An undecomino in the magnetic field B = 2

· · ■ · ·
■ ■ ■ ■ ■
■ ■ ■ ■ ■

These unit squares have the origin at the picture's lower left corner. Bound the lowest eigenvalue λ₁ of the continuum (−i∇ − A)², with curl A = B and hard walls.

Bounds, including that on |A|, are rounded outwards (lower ones down, upper ones up). Percentages come from the printed bounds.

The flux is 2×11/2π = 3.50 quanta. Take A = B(−0.7y + 0.9, 0.3x − 0.8).

hull corner | A/B | squared
(0, 0) | (0.9, −0.8) | 1.45
(5, 0) | (0.9, 0.7) | 1.3
(5, 2) | (−0.5, 0.7) | 0.74
(3, 3) | (−1.2, 0.1) | 1.45
(2, 3) | (−1.2, −0.2) | 1.48
(0, 2) | (−0.5, −0.8) | 0.89

So |A| ≤ 1.22B, and by the triangle inequality no √λₙ moves faster than 1.22 per unit of B. If the bound so carried for level n exceeds Ritz value n − 1, Lehmann–Goerisch restores tight lower bounds below n. Each step thus spends at least one level. At B = 0, where Lehmann–Goerisch starts the chain from Liu's bound on a higher level, 2.6853 ≤ λ₁ ≤ 2.6855. Each row carries one bound to the next field, checks it against the Ritz value below it, and encloses λ₁ there.

at the old B | new B | carried bound | Ritz | λ₁
λ₂₆ ≥ 40.44 | 0.26 | (√40.44 − 0.3172)² ≥ 36.50 | λ₂₅ ≤ 35.92 | 2.693 to 2.694
λ₂₂ ≥ 33.52 | 0.44 | (√33.52 − 0.2196)² ≥ 31.02 | λ₂₁ ≤ 30.72 | 2.708 to 2.709
λ₂₁ ≥ 30.48 | 0.5 | (√30.48 − 0.0732)² ≥ 29.67 | λ₂₀ ≤ 29.38 | 2.714 to 2.715
λ₂₀ ≥ 29.15 | 0.54 | (√29.15 − 0.0488)² ≥ 28.62 | λ₁₉ ≤ 28.19 | 2.719 to 2.720
λ₁₉ ≥ 27.98 | 0.6 | (√27.98 − 0.0732)² ≥ 27.21 | λ₁₈ ≤ 26.76 | 2.727 to 2.728
λ₁₈ ≥ 26.58 | 0.68 | (√26.58 − 0.0976)² ≥ 25.58 | λ₁₇ ≤ 25.16 | 2.739 to 2.740
λ₁₇ ≥ 25.04 | 0.72 | (√25.04 − 0.0488)² ≥ 24.55 | λ₁₆ ≤ 24.35 | 2.746 to 2.747
λ₁₅ ≥ 23.73 | 0.84 | (√23.73 − 0.1464)² ≥ 22.32 | λ₁₄ ≤ 22.05 | 2.767 to 2.769
λ₁₄ ≥ 21.91 | 0.94 | (√21.91 − 0.122)² ≥ 20.78 | λ₁₃ ≤ 20.65 | 2.788 to 2.789
λ₁₂ ≥ 20.17 | 1.26 | (√20.17 − 0.3904)² ≥ 16.81 | λ₁₁ ≤ 16.71 | 2.870 to 2.871
λ₁₀ ≥ 16.31 | 1.44 | (√16.31 − 0.2196)² ≥ 14.58 | λ₉ ≤ 14.50 | 2.926 to 2.927
λ₉ ≥ 14.40 | 1.54 | (√14.40 − 0.122)² ≥ 13.48 | λ₈ ≤ 13.34 | 2.960 to 2.961
λ₈ ≥ 13.30 | 1.64 | (√13.30 − 0.122)² ≥ 12.42 | λ₇ ≤ 12.26 | 2.996 to 2.997
λ₇ ≥ 12.22 | 1.76 | (√12.22 − 0.1464)² ≥ 11.21 | λ₆ ≤ 11.03 | 3.042 to 3.043
λ₆ ≥ 11.01 | 1.88 | (√11.01 − 0.1464)² ≥ 10.05 | λ₅ ≤ 9.878 | 3.091 to 3.093
λ₅ ≥ 9.825 | 2 | (√9.825 − 0.1464)² ≥ 8.928 | λ₄ ≤ 7.873 | 3.14392 to 3.14419

After 16 steps with 1091 quintic functions (4.7 s), 3.14392 ≤ λ₁ ≤ 3.14419, a width of 0.059% of the magnetic shift, which is about 3.14419 − 2.6853 = 0.45889. Also 4.213 ≤ λ₂ ≤ 4.214 and 5.670 ≤ λ₃ ≤ 5.672. The Landau bound λ₁ ≥ B reaches 64% of λ₁, and the diamagnetic bound, which is the field-free 2.6853, reaches 85%. Uncertified, the field-free state has the position covariance C ≈ [0.721, 0; 0, 0.150], so its shift B² det C/tr C ≈ 0.497 in the best linear gauge is 1.08 times the true one.